# A lower bound from local energies: 5 electrons in 4 orbitals of the radical N=C[S]

The radical CH₂NS (SMILES N=C[S]). It lies in the xy plane. Bond lengths in Å: C–S 1.72. We keep 5 electrons in 4 atom-centred combinations of ROHF/cc-pVDZ orbitals of the doublet, and freeze the other 26. They are 1 = sp(C→S), 2 = sp(S→C), 3 = pz(S), 4 = p(S). Only the Coulomb integrals (pp|qq) and the larger exchange integrals (pq|pq) are kept, and the mean field of the others is included in h.

H = Σ h_pq E_pq + ½ Σ (pq|rs) (E_pq E_rs − δ_qr E_ps), where E_pq = a†_p↑ a_q↑ + a†_p↓ a_q↓. It is defined by these rounded integrals, in units of 5 millihartree, with h_pq = h_qp and (pq|rs) = (qp|rs) = (rs|pq). Any others are zero.
h11 = −408, h22 = −448, h33 = −410, h44 = −409, h12 = −77
(11|11) = 160, (11|22) = 88, (11|33) = 67, (11|44) = 65, (22|22) = 118, (22|33) = 91, (22|44) = 91, (33|33) = 92, (33|44) = 83, (44|44) = 94
(23|23) = 9, (24|24) = 8

Proved bounds are rounded outwards, and the gaps between them come from the printed numbers. Means, estimates and other approximate numbers below are rounded one at a time, so a list of them can miss its exact total in the last digit, and one that shows as zero may just be small. The bounds and gains that are used to compare choices come from unrounded coefficients, so a proof with rounded ones can differ from them. Choices that are combined are tuned again together, so their gains do not simply add.

The aim is to bound the lowest energy E with three up and two down electrons from below, using only a guess at the sizes of the ground state's amplitudes.

## A trial state

For an upper bound use a Gutzwiller state ψ. Start from the determinant with these molecular orbitals, given as unnormalized combinations of orbitals 1 to 4:
two electrons in each of (1, 1, 0, 0) and (0, 0, 1, 0)
one up electron in (0, 0, 0, 1)
Expand it in occupations of the original orbitals, and multiply each term by g_p for every doubly occupied p, with g = (0.85, 0.85, 1, 1).
Let z1 be the number of electrons in orbital 1 minus one, m1 its up electrons minus its down electrons, and so on. Summing exactly over the determinants of ψ gives, after rounding,
⟨z⟩ ≈ (0.00, 0.00, 1.00, 0.00)
⟨z²⟩ ≈ (0.42, 0.42, 1.00, 0.00)
The off-diagonal elements of h contribute −151.988 to its energy and the rest of H −1258.608, both rounded up, so E ≤ −1410.59.

## One square for each pair of determinants

Choose any positive number u_I for each determinant I. If H connects I and J by the element t, take the vector v = u_J |I⟩ ± u_I |J⟩, with the sign of t. The nonnegative operator |t| v v†/(u_I u_J) has that same element, and has |t| u_J/u_I and |t| u_I/u_J on its diagonal. Subtracting one of these for every such pair leaves a diagonal operator, with the values
e_I = H_II − Σ_J |H_IJ| u_J/u_I, summed over J ≠ I.
So E is at least the lowest of these local energies, which is Barta's inequality. The off-diagonal elements of H are the h_pq, for an electron that moves between p and q, and the exchange integrals (pq|pq), for two opposite spins that change places or a pair that moves. Measure the local energies from −1284, the lowest H_II, and write a determinant by what each orbital holds.

Taking every u = 1 gives Gershgorin's bound.

The lowest local energies are those of these determinants, and of any with the same sum:
|↓↑2↑⟩: 0 − 2·77 = −154
|↑↓2↑⟩: 8 − 2·77 − 8 = −154
|↑↓↑2⟩: 10 − 2·77 − 9 = −153
So E ≥ −1284 − 154 = −1438. The mean local energy, weighted by u², is about −55.50.
That mean is the energy of u itself when the signs are ignored, so no choice of u can give a bound above it.

## Improving the guess

Raising u for a determinant raises its own local energy and lowers its neighbours'. So u should grow where the local energy is lowest. Take u to be a product of factors g^f, like a Jastrow factor, where each f is a simple function of the occupations. These are the families to try:
- each orbital's charge: z1, z2, z3, z4
- Gutzwiller factors: z1², z2², z3², z4²
- each orbital's spin: m1, m2, m3, m4
- spins across the strong hops: m1 m2
- charges across the strong hops: z1 z2
- both ends of a strong hop charged: z1² z2²
- other pairs of charges: z1 z3, z2 z3, z2 z4, z3 z4
- other coupled spins: m2 m3, m2 m4
A family is promising if it accounts for much of the variation in the local energy. So each round shows the share of its variance, weighted by u², that a least-squares fit gains from the family. But the bound depends only on the lowest local energies, so a family helps only if it tells those determinants from their neighbours. The last column is the lowest local energy with that family added, when all the g are tuned to make it highest (computed, not proved). We take the best by that column, for up to four rounds. After each choice we tune the g with a preference for values near 1, round them, and then adjust them in steps of 0.01 to raise the bound. That preference, as well as the rounding, can leave the bound below the value in the table.

## Round 1

| family | share of the variance | lowest local energy |
| --- | --- | --- |
| each orbital's charge | 35% | −154.0 |
| Gutzwiller factors | 17% | −132.7 |
| each orbital's spin | 10% | −150.3 |
| spins across the strong hops | 42% | −132.7 |
| charges across the strong hops | 38% | −133.9 |
| both ends of a strong hop charged | 2% | −132.7 |
| other pairs of charges | 21% | −154.0 |
| other coupled spins | 3% | −154.0 |

Take Gutzwiller factors. Tuning, rounding and adjusting the g gives
u = 0.93^(z1²) · 0.93^(z2²)

The lowest local energies are those of these determinants, and of any with the same sum, where the ratios are shown rounded:
|↓↑2↑⟩: 0 − 154·0.8649 ≈ −133.19
|↑↓2↑⟩: 8 − 154·0.8649 − 8·1.0000 ≈ −133.19
|↑↓↑2⟩: 10 − 154·0.8649 − 9·1.0000 ≈ −132.19
So E ≥ −1284 − 133.2 = −1417.2. The mean local energy, weighted by u², is about −57.35.

## Round 2

| family | share of the variance | lowest local energy |
| --- | --- | --- |
| each orbital's charge | 34% | −129.3 |
| each orbital's spin | 19% | −130.6 |
| spins across the strong hops | 32% | −132.7 |
| charges across the strong hops | 60% | −129.5 |
| both ends of a strong hop charged | 6% | −132.7 |
| other pairs of charges | 21% | −130.0 |
| other coupled spins | 4% | −132.7 |

Take each orbital's charge. Tuning, rounding and adjusting the g gives
u = 0.92^(z1²) · 0.92^(z2²) · 0.67^(z1) · 0.67^(z2) · 1.33^(z3) · 1.67^(z4)

The lowest local energies are those of these determinants, and of any with the same sum, where the ratios are shown rounded:
|↓↑2↑⟩: 0 − 154·0.8464 ≈ −130.35
|↑↓2↑⟩: 8 − 154·0.8464 − 8·1.0000 ≈ −130.35
|↑↓↑2⟩: 10 − 154·0.8464 − 9·1.0000 ≈ −129.35
So E ≥ −1284 − 130.35 = −1414.35. The mean local energy, weighted by u², is about −67.09.

## Round 3

| family | share of the variance | lowest local energy |
| --- | --- | --- |
| each orbital's spin | 49% | −127.2 |
| spins across the strong hops | 52% | −129.3 |
| charges across the strong hops | 23% | −129.2 |
| both ends of a strong hop charged | 20% | −129.3 |
| other pairs of charges | 23% | −129.0 |
| other coupled spins | 10% | −129.3 |

Take each orbital's spin. Tuning, rounding and adjusting the g gives
u = 0.93^(z1²) · 0.92^(z2²) · 0.67^(z1) · 0.67^(z2) · 1.33^(z3) · 1.67^(z4) · 0.66^(m1) · 0.68^(m2) · 1.28^(m3) · 2.53^(m4)

The lowest local energies are those of these determinants, and of any with the same sum, where the ratios are shown rounded:
|↓↑2↑⟩: 0 − 154·0.83044 ≈ −127.89
|↑↓2↑⟩: 8 − 154·0.88153 − 8·0.07224 ≈ −128.33
|↑↓↑2⟩: 10 − 154·0.88153 − 9·0.28223 ≈ −128.30
So E ≥ −1284 − 128.34 = −1412.34. The mean local energy, weighted by u², is about −95.27.

## Round 4

| family | share of the variance | lowest local energy |
| --- | --- | --- |
| spins across the strong hops | 55% | −127.1 |
| charges across the strong hops | 62% | −127.1 |
| both ends of a strong hop charged | 59% | −127.2 |
| other pairs of charges | 62% | −126.9 |
| other coupled spins | 55% | −127.1 |

None of these beats the previous table's best by more than 2 millihartree, so stop.

## Where the slack is

The bound is about 1.75 below the upper bound. In ψ the squares account for 0.72 of that, and local energies above the lowest for 1.03. A perfect u would give about −1410.87 (computed, not proved), which is the lowest energy if every off-diagonal element of H is made negative. That is E itself, to these digits, so the fermions' signs cost nothing here.

## Result

So −1412.34 ≤ E ≤ −1410.59 is proved for this Hamiltonian. The window is 1.75 wide (about 8.8 millihartree). Diagonalizing in floating point gives E ≈ −1410.87, which isn't part of the proof.

# The same method for 6 electrons in 5 orbitals of formaldoxime with its C–N–O angle at 155°

Formaldoxime (CH₃NO, SMILES C=NO), with its C–N–O angle set to 155°. Bond lengths in Å: C–N 1.26; N–O 1.39. We keep 6 electrons in 5 atom-centred combinations of RHF/cc-pVDZ orbitals, and freeze the other 18. They are 1 = sp(N→O), 2 = sp(O→N), 3 = sp(N), 4 = p(C), 5 = p(N). Only the Coulomb integrals (pp|qq) and the larger exchange integrals (pq|pq) are kept, and the mean field of the others is included in h.

H = Σ h_pq E_pq + ½ Σ (pq|rs) (E_pq E_rs − δ_qr E_ps), where E_pq = a†_p↑ a_q↑ + a†_p↓ a_q↓. It is defined by these rounded integrals, in units of 10 millihartree, with h_pq = h_qp and (pq|rs) = (qp|rs) = (rs|pq). Any others are zero.
h11 = −349, h22 = −273, h33 = −318, h44 = −198, h55 = −314, h12 = −46, h13 = −8, h23 = −9, h45 = −17
(11|11) = 94, (11|22) = 54, (11|33) = 66, (11|44) = 33, (11|55) = 71, (22|22) = 99, (22|33) = 38, (22|44) = 23, (22|55) = 41, (33|33) = 73, (33|44) = 34, (33|55) = 64, (44|44) = 59, (44|55) = 36, (55|55) = 74
(13|13) = 6, (15|15) = 7, (35|35) = 5

The aim is to bound the lowest energy E with three up and three down electrons from below, using only a guess at the sizes of the ground state's amplitudes.

## A trial state

For an upper bound use a Gutzwiller state ψ. Start from the determinant with these molecular orbitals, given as unnormalized combinations of orbitals 1 to 5:
two electrons in each of (20, 17, 0, 0, 0), (0, 0, 1, 0, 0) and (0, 0, 0, 19, 20)
Expand it in occupations of the original orbitals, and multiply each term by g_p for every doubly occupied p, with g = (0.65, 1, 0.95, 0.65, 0.65).
Summing exactly over the determinants of ψ gives, after rounding,
⟨z⟩ ≈ (−0.04, 0.04, 1.00, −0.03, 0.03)
⟨z²⟩ ≈ (0.40, 0.40, 1.00, 0.30, 0.30)
The off-diagonal elements of h contribute −120.898 to its energy and the rest of H −1023.993, both rounded up, so E ≤ −1144.89.

## One square for each pair of determinants

The off-diagonal elements of H are the h_pq, for an electron that moves between p and q, and the exchange integrals (pq|pq), for two opposite spins that change places or a pair that moves. Measure the local energies from −1053, the lowest H_II, and write a determinant by what each orbital holds.

Taking every u = 1 gives Gershgorin's bound.

The lowest local energies are those of these determinants, and of any with the same sum:
|↑↓2↓↑⟩: 0 − 2·46 − 2·17 − 9 − 8 = −143
|↑↓2↑↓⟩: 7 − 2·46 − 2·17 − 9 − 8 − 7 = −143
|↑↓220⟩: 35 − 2·46 − 2·17 − 9 − 8 − 5 = −113
So E ≥ −1053 − 143 = −1196. The mean local energy, weighted by u², is about −51.84.

## Improving the guess

Take u to be a product of factors g^f, like a Jastrow factor, where each f is a simple function of the occupations. These are the families to try:
- each orbital's charge: z1, z2, z3, z4, z5
- Gutzwiller factors: z1², z2², z3², z4², z5²
- spins across the strong hops: m1 m2, m4 m5
- charges across the strong hops: z1 z2, z4 z5
- both ends of a strong hop charged: z1² z2², z4² z5²
- other pairs of charges: z1 z3, z1 z5, z2 z3, z2 z5, z3 z5
- other coupled spins: m1 m3, m1 m5, m2 m3, m3 m5
The last column is the lowest local energy with that family added, when all the g are tuned to make it highest (computed, not proved).

## Round 1

| family | share of the variance | lowest local energy |
| --- | --- | --- |
| each orbital's charge | 10% | −132.3 |
| Gutzwiller factors | 30% | −115.2 |
| spins across the strong hops | 40% | −123.6 |
| charges across the strong hops | 28% | −128.5 |
| both ends of a strong hop charged | 8% | −126.0 |
| other pairs of charges | 28% | −143.0 |
| other coupled spins | 5% | −135.0 |

Take Gutzwiller factors. Tuning, rounding and adjusting the g gives
u = 0.99^(z1²) · 0.89^(z2²) · 2.37^(z3²) · 0.73^(z4²) · 1.11^(z5²)

The lowest local energies are those of these determinants, and of any with the same sum, where the ratios are shown rounded:
|↑↓2↓↑⟩: 0 − 92·0.8811 − 34·0.8103 − 9·0.3755 − 8·0.4177 ≈ −115.33
|↑↓2↑↓⟩: 7 − 92·0.8811 − 34·0.8103 − 7·1.0000 − 9·0.3755 − 8·0.4177 ≈ −115.33
|↑2↓↑↓⟩: 38 − 46·1.1124 − 16·2.3463 − 34·0.8103 − 9·2.6629 − 13·1.0000 ≈ −115.23
So E ≥ −1053 − 115.34 = −1168.34. The mean local energy, weighted by u², is about −50.15.

## Round 2

| family | share of the variance | lowest local energy |
| --- | --- | --- |
| each orbital's charge | 14% | −108.6 |
| spins across the strong hops | 26% | −115.0 |
| charges across the strong hops | 48% | −109.2 |
| both ends of a strong hop charged | 7% | −115.2 |
| other pairs of charges | 30% | −103.6 |
| other coupled spins | 6% | −115.2 |

Take other pairs of charges. Tuning, rounding and adjusting the g gives
u = 0.93^(z1²) · 0.87^(z2²) · 2.64^(z3²) · 0.66^(z4²) · 1.05^(z5²) · 1.56^(z1 z3) · 0.99^(z1 z5) · 1.7^(z2 z3) · 1.11^(z2 z5) · 1.05^(z3 z5)

The lowest local energies are those of these determinants, and of any with the same sum, where the ratios are shown rounded:
|↑↓2↓↑⟩: 0 − 46·0.882 − 46·0.742 − 17·0.728 − 17·0.660 − 9·0.330 − 8·0.352 ≈ −104.09
|↑↓2↑↓⟩: 7 − 46·0.882 − 46·0.742 − 17·0.728 − 17·0.660 − 7·1.000 − 9·0.330 − 8·0.352 ≈ −104.09
|2↑↓↑↓⟩: 12 − 46·0.9355 − 8·2.8387 − 9·2.1077 − 17·0.7000 − 17·0.6861 − 9·0.8661 ≈ −104.07
So E ≥ −1053 − 104.09 = −1157.09. The mean local energy, weighted by u², is about −55.06.

## Round 3

| family | share of the variance | lowest local energy |
| --- | --- | --- |
| each orbital's charge | 31% | −100.5 |
| spins across the strong hops | 31% | −103.4 |
| charges across the strong hops | 31% | −100.9 |
| both ends of a strong hop charged | 3% | −103.6 |
| other coupled spins | 7% | −103.5 |

Take each orbital's charge. Tuning, rounding and adjusting the g gives
u = 0.91^(z1²) · 0.87^(z2²) · 1.46^(z3²) · 0.61^(z4²) · 1.1^(z5²) · 1.3^(z1 z3) · 1.7^(z1 z5) · 1.42^(z2 z3) · 1.88^(z2 z5) · 1.78^(z3 z5) · 0.89^(z1) · 0.87^(z2) · 1.67^(z3) · 1.16^(z4) · 0.66^(z5)

The lowest local energies are those of these determinants, and of any with the same sum, where the ratios are shown rounded:
|↑↓2↓↑⟩: 0 − 46·0.84535 − 46·0.74146 − 17·0.67956 − 17·0.66255 − 9·0.31043 − 8·0.33217 ≈ −101.26
|↑↓2↑↓⟩: 7 − 46·0.84535 − 46·0.74146 − 17·0.67956 − 17·0.66255 − 7·1.00000 − 9·0.31043 − 8·0.33217 ≈ −101.26
|2↑↓↑↓⟩: 12 − 46·0.9346 − 8·3.0105 − 9·2.2322 − 17·0.6937 − 17·0.6490 − 9·0.3585 ≈ −101.22
So E ≥ −1053 − 101.27 = −1154.27. The mean local energy, weighted by u², is about −69.85.

## Round 4

| family | share of the variance | lowest local energy |
| --- | --- | --- |
| spins across the strong hops | 50% | −100.3 |
| charges across the strong hops | 0% | −100.5 |
| both ends of a strong hop charged | 2% | −100.5 |
| other coupled spins | 12% | −100.5 |

None of these closes a twentieth of the gap between the previous table's best and the upper bound, so stop.

## Where the slack is

The bound is about 9.38 below the upper bound. In ψ the squares account for 8.16 of that, and local energies above the lowest for 1.22. A perfect u would give about −1151.27 (computed, not proved), which is the lowest energy if every off-diagonal element of H is made negative. The rest of the way to E is the price of ignoring the signs, which can't all be favourable around every loop of moves.

## Result

So −1154.27 ≤ E ≤ −1144.89 is proved for this Hamiltonian. The window is 9.38 wide (about 94 millihartree). Diagonalizing in floating point gives E ≈ −1145.42, which isn't part of the proof.

# The same method for 6 electrons in 5 orbitals of formaldoxime with its C–N–O angle at 180°

Formaldoxime (CH₃NO, SMILES C=NO), with its C–N–O angle set to 180°. It lies in the xy plane. Bond lengths in Å: C–N 1.26; N–O 1.39. We keep 6 electrons in 5 atom-centred combinations of RHF/cc-pVDZ orbitals, and freeze the other 18. They are 1 = sp(N→O), 2 = sp(O→N), 3 = p(N), 4 = pz(C), 5 = pz(N). Only the Coulomb integrals (pp|qq) and the larger exchange integrals (pq|pq) are kept, and the mean field of the others is included in h. Off-diagonal elements of h that are smaller than 20 millihartree are dropped.

H = Σ h_pq E_pq + ½ Σ (pq|rs) (E_pq E_rs − δ_qr E_ps), where E_pq = a†_p↑ a_q↑ + a†_p↓ a_q↓. It is defined by these rounded integrals, in units of 10 millihartree, with h_pq = h_qp and (pq|rs) = (qp|rs) = (rs|pq). Any others are zero.
h11 = −355, h22 = −272, h33 = −309, h44 = −199, h55 = −314, h12 = −46, h45 = −17
(11|11) = 94, (11|22) = 55, (11|33) = 68, (11|44) = 32, (11|55) = 71, (22|22) = 99, (22|33) = 39, (22|44) = 22, (22|55) = 41, (33|33) = 67, (33|44) = 35, (33|55) = 63, (44|44) = 60, (44|55) = 36, (55|55) = 73
(13|13) = 7, (15|15) = 7, (35|35) = 4

The aim is to bound the lowest energy E with three up and three down electrons from below, using only a guess at the sizes of the ground state's amplitudes.

## A trial state

For an upper bound use a Gutzwiller state ψ. Start from the determinant with these molecular orbitals, given as unnormalized combinations of orbitals 1 to 5:
two electrons in each of (1, 1, 0, 0, 0), (0, 0, 1, 0, 0) and (0, 0, 0, 19, 20)
Expand it in occupations of the original orbitals, and multiply each term by g_p for every doubly occupied p, with g = (0.8, 0.8, 1, 0.65, 0.65).
Summing exactly over the determinants of ψ gives, after rounding,
⟨z⟩ ≈ (0.00, 0.00, 1.00, −0.03, 0.03)
⟨z²⟩ ≈ (0.39, 0.39, 1.00, 0.30, 0.30)
The off-diagonal elements of h contribute −120.82 to its energy and the rest of H −1013.27, both rounded up, so E ≤ −1134.09.

## One square for each pair of determinants

The off-diagonal elements of H are the h_pq, for an electron that moves between p and q, and the exchange integrals (pq|pq), for two opposite spins that change places or a pair that moves. Measure the local energies from −1042, the lowest H_II, and write a determinant by what each orbital holds.

Taking every u = 1 gives Gershgorin's bound.

The lowest local energies are those of these determinants, and of any with the same sum:
|↑↓2↓↑⟩: 0 − 2·46 − 2·17 = −126
|↑↓2↑↓⟩: 7 − 2·46 − 2·17 − 7 = −126
|↑↓↑↓2⟩: 7 − 2·46 − 17 = −102
So E ≥ −1042 − 126 = −1168. The mean local energy, weighted by u², is about −38.36.

## Improving the guess

Take u to be a product of factors g^f, like a Jastrow factor, where each f is a simple function of the occupations. These are the families to try:
- each orbital's charge: z1, z2, z3, z4, z5
- Gutzwiller factors: z1², z2², z3², z4², z5²
- spins across the strong hops: m1 m2, m4 m5
- charges across the strong hops: z1 z2, z4 z5
- both ends of a strong hop charged: z1² z2², z4² z5²
- other pairs of charges: z1 z3, z1 z5, z2 z3, z2 z5, z3 z5
- other coupled spins: m1 m3, m1 m5, m3 m5
The last column is the lowest local energy with that family added, when all the g are tuned to make it highest (computed, not proved).

## Round 1

| family | share of the variance | lowest local energy |
| --- | --- | --- |
| each orbital's charge | 5% | −126.0 |
| Gutzwiller factors | 29% | −107.2 |
| spins across the strong hops | 41% | −107.2 |
| charges across the strong hops | 27% | −110.1 |
| both ends of a strong hop charged | 7% | −107.2 |
| other pairs of charges | 27% | −126.0 |
| other coupled spins | 7% | −126.0 |

Take Gutzwiller factors. Tuning, rounding and adjusting the g gives
u = 0.92^(z1²) · 0.92^(z2²) · 0.94^(z4²) · 0.92^(z5²)

The lowest local energies are those of these determinants, and of any with the same sum, where the ratios are shown rounded:
|↑↓2↓↑⟩: 0 − 92·0.8464 − 34·0.8648 ≈ −107.27
|↑↓2↑↓⟩: 7 − 92·0.8464 − 34·0.8648 − 7·1.0000 ≈ −107.27
|02202⟩: 55 − 92·1.1815 − 34·1.1563 − 14·1.0000 ≈ −107.01
So E ≥ −1042 − 107.28 = −1149.28. The mean local energy, weighted by u², is about −41.19.

## Round 2

| family | share of the variance | lowest local energy |
| --- | --- | --- |
| each orbital's charge | 3% | −103.1 |
| spins across the strong hops | 30% | −107.2 |
| charges across the strong hops | 48% | −101.8 |
| both ends of a strong hop charged | 6% | −107.2 |
| other pairs of charges | 23% | −96.6 |
| other coupled spins | 8% | −107.2 |

Take other pairs of charges. Tuning, rounding and adjusting the g gives
u = 0.9^(z1²) · 0.89^(z2²) · 0.82^(z4²) · 0.82^(z5²) · 1.49^(z1 z3) · 1.42^(z1 z5) · 1.56^(z2 z3) · 1.59^(z2 z5) · 1.05^(z3 z5)

The lowest local energies are those of these determinants, and of any with the same sum, where the ratios are shown rounded:
|↑↓2↑↓⟩: 7 − 46·0.8386 − 46·0.7651 − 17·0.7060 − 17·0.6404 − 7·1.0000 ≈ −96.66
|02202⟩: 55 − 92·1.0649 − 34·1.2650 − 7·0.7965 − 7·0.7515 ≈ −96.82
|20220⟩: 63 − 92·1.1673 − 34·1.3946 − 4·0.8743 − 7·0.1964 ≈ −96.68
So E ≥ −1042 − 96.82 = −1138.82. The mean local energy, weighted by u², is about −48.28.

## Round 3

| family | share of the variance | lowest local energy |
| --- | --- | --- |
| each orbital's charge | 43% | −94.7 |
| spins across the strong hops | 42% | −96.6 |
| charges across the strong hops | 41% | −94.9 |
| both ends of a strong hop charged | 10% | −96.6 |
| other coupled spins | 11% | −96.6 |

Take each orbital's charge. Tuning, rounding and adjusting the g gives
u = 0.92^(z1²) · 0.86^(z2²) · 0.8^(z4²) · 0.84^(z5²) · 1.2^(z1 z3) · 1.71^(z1 z5) · 1.33^(z2 z3) · 1.89^(z2 z5) · 1.54^(z3 z5) · 0.85^(z1) · 0.78^(z2) · 2.09^(z3) · 1.03^(z4) · 0.69^(z5)

The lowest local energies are those of these determinants, and of any with the same sum, where the ratios are shown rounded:
|↑↓2↓↑⟩: 0 − 46·0.8047 − 46·0.7779 − 17·0.6933 − 17·0.6514 ≈ −95.66
|↑↓2↑↓⟩: 7 − 46·0.8047 − 46·0.7779 − 17·0.6933 − 17·0.6514 − 7·1.0000 ≈ −95.66
|02202⟩: 55 − 92·1.1244 − 34·1.3051 − 7·0.2580 − 7·0.1153 ≈ −95.43
So E ≥ −1042 − 95.66 = −1137.66. The mean local energy, weighted by u², is about −55.28.

## Round 4

| family | share of the variance | lowest local energy |
| --- | --- | --- |
| spins across the strong hops | 39% | −94.7 |
| charges across the strong hops | 0% | −94.7 |
| both ends of a strong hop charged | 1% | −94.7 |
| other coupled spins | 10% | −94.7 |

None of these beats the previous table's best by more than 2 millihartree, so stop.

## Where the slack is

The bound is about 3.57 below the upper bound. In ψ the squares account for 2.04 of that, and local energies above the lowest for 1.53. A perfect u would give about −1134.60 (computed, not proved), which is the lowest energy if every off-diagonal element of H is made negative. The rest of the way to E is the price of ignoring the signs, which can't all be favourable around every loop of moves.

## Result

So −1137.66 ≤ E ≤ −1134.09 is proved for this Hamiltonian. The window is 3.57 wide (about 36 millihartree). Diagonalizing in floating point gives E ≈ −1134.59, which isn't part of the proof.

# The same method for 8 electrons in 6 orbitals of the molecule [NH2][Al]=[O]

The molecule AlH₂NO (SMILES [NH2][Al]=[O]). It lies in the yz plane. Bond lengths in Å: Al–O 1.57. We keep 8 electrons in 6 atom-centred combinations of RHF/6-31G orbitals, and freeze the other 22. They are 1 = sp(O), 2 = px(N), 3 = px(O), 4 = py(Al), 5 = py(O), 6 = px(Al). Only the Coulomb integrals (pp|qq) and the larger exchange integrals (pq|pq) are kept, and the mean field of the others is included in h.

H = Σ h_pq E_pq + ½ Σ (pq|rs) (E_pq E_rs − δ_qr E_ps), where E_pq = a†_p↑ a_q↑ + a†_p↓ a_q↓. It is defined by these rounded integrals, in units of 5 millihartree, with h_pq = h_qp and (pq|rs) = (qp|rs) = (rs|pq). Any others are zero.
h11 = −851, h22 = −401, h33 = −791, h44 = −381, h55 = −792, h66 = −380, h23 = 5, h26 = −19, h36 = −20, h45 = −19
(11|11) = 168, (11|22) = 29, (11|33) = 142, (11|44) = 47, (11|55) = 142, (11|66) = 47, (22|22) = 131, (22|33) = 31, (22|44) = 47, (22|55) = 31, (22|66) = 48, (33|33) = 155, (33|44) = 51, (33|55) = 140, (33|66) = 52, (44|44) = 64, (44|55) = 52, (44|66) = 57, (55|55) = 156, (55|66) = 51, (66|66) = 64
(13|13) = 21, (15|15) = 21, (35|35) = 8

The aim is to bound the lowest energy E with four up and four down electrons from below, using only a guess at the sizes of the ground state's amplitudes.

## A trial state

For an upper bound use a Gutzwiller state ψ. Start from the determinant with these molecular orbitals, given as unnormalized combinations of orbitals 1 to 6:
two electrons in each of (1, 0, 0, 0, 0, 0), (0, 5, 0, 0, 0, 1), (0, 0, 5, 0, 0, 1) and (0, 0, 0, 3, 10, 0)
Expand it in occupations of the original orbitals, and multiply each term by g_p for every doubly occupied p, with g = (0.7, 0.6, 0.5, 0.6, 0.6, 1).
Summing exactly over the determinants of ψ gives, after rounding,
⟨z⟩ ≈ (1.00, 0.83, 0.77, −0.66, 0.66, −0.60)
⟨z²⟩ ≈ (1.00, 0.84, 0.78, 0.67, 0.67, 0.66)
The off-diagonal elements of h contribute −72.94 to its energy and the rest of H −3082.00, both rounded up, so E ≤ −3154.94.

## One square for each pair of determinants

The off-diagonal elements of H are the h_pq, for an electron that moves between p and q, and the exchange integrals (pq|pq), for two opposite spins that change places or a pair that moves. Measure the local energies from −3100, the lowest H_II, and write a determinant by what each orbital holds.

Taking every u = 1 gives Gershgorin's bound.

The lowest local energies are those of these determinants, and of any with the same sum:
|222020⟩: 0 − 4·19 − 2·20 = −116
|22↑↓20⟩: 1 − 3·19 − 20 − 5 = −81
|22↑02↓⟩: 3 − 3·19 − 2·20 − 5 = −99
So E ≥ −3100 − 116 = −3216. The mean local energy, weighted by u², is about 145.07.

## Improving the guess

Take u to be a product of factors g^f, like a Jastrow factor, where each f is a simple function of the occupations. These are the families to try:
- each orbital's charge: z1, z2, z3, z4, z5, z6
- Gutzwiller factors: z1², z2², z3², z4², z5², z6²
- spins across the strong hops: m2 m6, m3 m6, m4 m5
- charges across the strong hops: z2 z6, z3 z6, z4 z5
- both ends of a strong hop charged: z2² z6², z3² z6², z4² z5²
- other pairs of charges: z1 z3, z1 z5, z3 z4, z3 z5, z4 z6, z5 z6
- other coupled spins: m1 m3, m1 m5, m2 m3, m3 m5
The last column is the lowest local energy with that family added, when all the g are tuned to make it highest (computed, not proved).

## Round 1

| family | share of the variance | lowest local energy |
| --- | --- | --- |
| each orbital's charge | 82% | −77.5 |
| Gutzwiller factors | 24% | −91.4 |
| spins across the strong hops | 4% | −100.5 |
| charges across the strong hops | 22% | −93.9 |
| both ends of a strong hop charged | 10% | −104.9 |
| other pairs of charges | 45% | −91.5 |
| other coupled spins | 3% | −116.0 |

Take each orbital's charge. Tuning, rounding and adjusting the g gives
u = 1.69^(z2) · 1.03^(z3) · 0.8^(z4) · 1.26^(z5) · 0.58^(z6)

The lowest local energies are those of these determinants, and of any with the same sum, where the ratios are shown rounded:
|222↑↓0⟩: 0 − 19·1.5750 − 40·0.5631 − 38·0.3432 − 19·0.6349 ≈ −77.55
|22↑02↓⟩: 3 − 20·1.776 − 38·0.635 − 20·0.563 − 19·0.343 − 5·0.609 ≈ −77.47
|2↑2↑↓↓⟩: 46 − 19·2.914 − 19·1.575 − 19·0.635 − 20·0.563 − 5·1.641 − 19·0.343 ≈ −77.34
So E ≥ −3100 − 77.56 = −3177.56. The mean local energy, weighted by u², is about 71.20.

## Round 2

| family | share of the variance | lowest local energy |
| --- | --- | --- |
| Gutzwiller factors | 4% | −70.0 |
| spins across the strong hops | 2% | −71.3 |
| charges across the strong hops | 2% | −72.3 |
| both ends of a strong hop charged | 1% | −73.2 |
| other pairs of charges | 8% | −64.2 |
| other coupled spins | 0% | −77.3 |

Take other pairs of charges. Tuning, rounding and adjusting the g gives
u = 2.03^(z1) · 1.24^(z2) · 1.39^(z3) · 0.48^(z4) · 1.44^(z5) · 0.43^(z6) · 1.1^(z1 z3) · 0.97^(z1 z5) · 1.49^(z3 z4) · 0.65^(z3 z5) · 1.3^(z4 z6) · 1.21^(z5 z6)

The lowest local energies are those of these determinants, and of any with the same sum, where the ratios are shown rounded:
|222↑↓0⟩: 0 − 19·1.3639 − 19·0.7332 − 38·0.3468 − 40·0.2812 ≈ −64.27
|22↑02↓⟩: 3 − 20·1.6666 − 38·0.3436 − 20·0.6000 − 19·0.3228 − 5·0.5379 ≈ −64.21
|2↑↓022⟩: 54 − 19·3.098 − 20·1.667 − 38·0.369 − 5·1.859 − 5·0.538 ≈ −64.21
So E ≥ −3100 − 64.28 = −3164.28. The mean local energy, weighted by u², is about −11.19.

## Round 3

| family | share of the variance | lowest local energy |
| --- | --- | --- |
| Gutzwiller factors | 18% | −61.3 |
| spins across the strong hops | 14% | −62.0 |
| charges across the strong hops | 4% | −62.0 |
| both ends of a strong hop charged | 2% | −62.3 |
| other coupled spins | 1% | −63.9 |

Take Gutzwiller factors. Tuning, rounding and adjusting the g gives
u = 2.08^(z1) · 1.51^(z2) · 1.21^(z3) · 0.46^(z4) · 1.47^(z5) · 0.39^(z6) · 1.08^(z1 z3) · 1.09^(z1 z5) · 1.47^(z3 z4) · 0.82^(z3 z5) · 1.21^(z4 z6) · 1.11^(z5 z6) · 0.76^(z2²) · 0.78^(z3²) · 0.82^(z4²) · 0.85^(z5²) · 1.03^(z6²)

The lowest local energies are those of these determinants, and of any with the same sum, where the ratios are shown rounded:
|222↑↓0⟩: 0 − 19·1.4763 − 40·0.3715 − 38·0.3299 − 19·0.3291 ≈ −61.70
|222020⟩: 0 − 38·0.677 − 40·0.611 − 38·0.303 ≈ −61.68
|22↑02↓⟩: 3 − 20·1.63695 − 38·0.41189 − 20·0.39430 − 19·0.32111 − 5·0.49546 ≈ −61.86
So E ≥ −3100 − 61.86 = −3161.86. The mean local energy, weighted by u², is about −20.16.

## Round 4

| family | share of the variance | lowest local energy |
| --- | --- | --- |
| spins across the strong hops | 10% | −61.3 |
| charges across the strong hops | 4% | −61.3 |
| both ends of a strong hop charged | 1% | −61.3 |
| other coupled spins | 3% | −61.3 |

None of these beats the previous table's best by more than 2 millihartree, so stop.

## Where the slack is

The bound is about 6.92 below the upper bound. In ψ the squares account for 3.81 of that, and local energies above the lowest for 3.10. Rounding accounts for the remaining 0.01. A perfect u would give about −3158.13 (computed, not proved), which is the lowest energy if every off-diagonal element of H is made negative. The rest of the way to E is the price of ignoring the signs, which can't all be favourable around every loop of moves.

## Result

So −3161.86 ≤ E ≤ −3154.94 is proved for this Hamiltonian. The window is 6.92 wide (about 35 millihartree). Diagonalizing in floating point gives E ≈ −3158.12, which isn't part of the proof.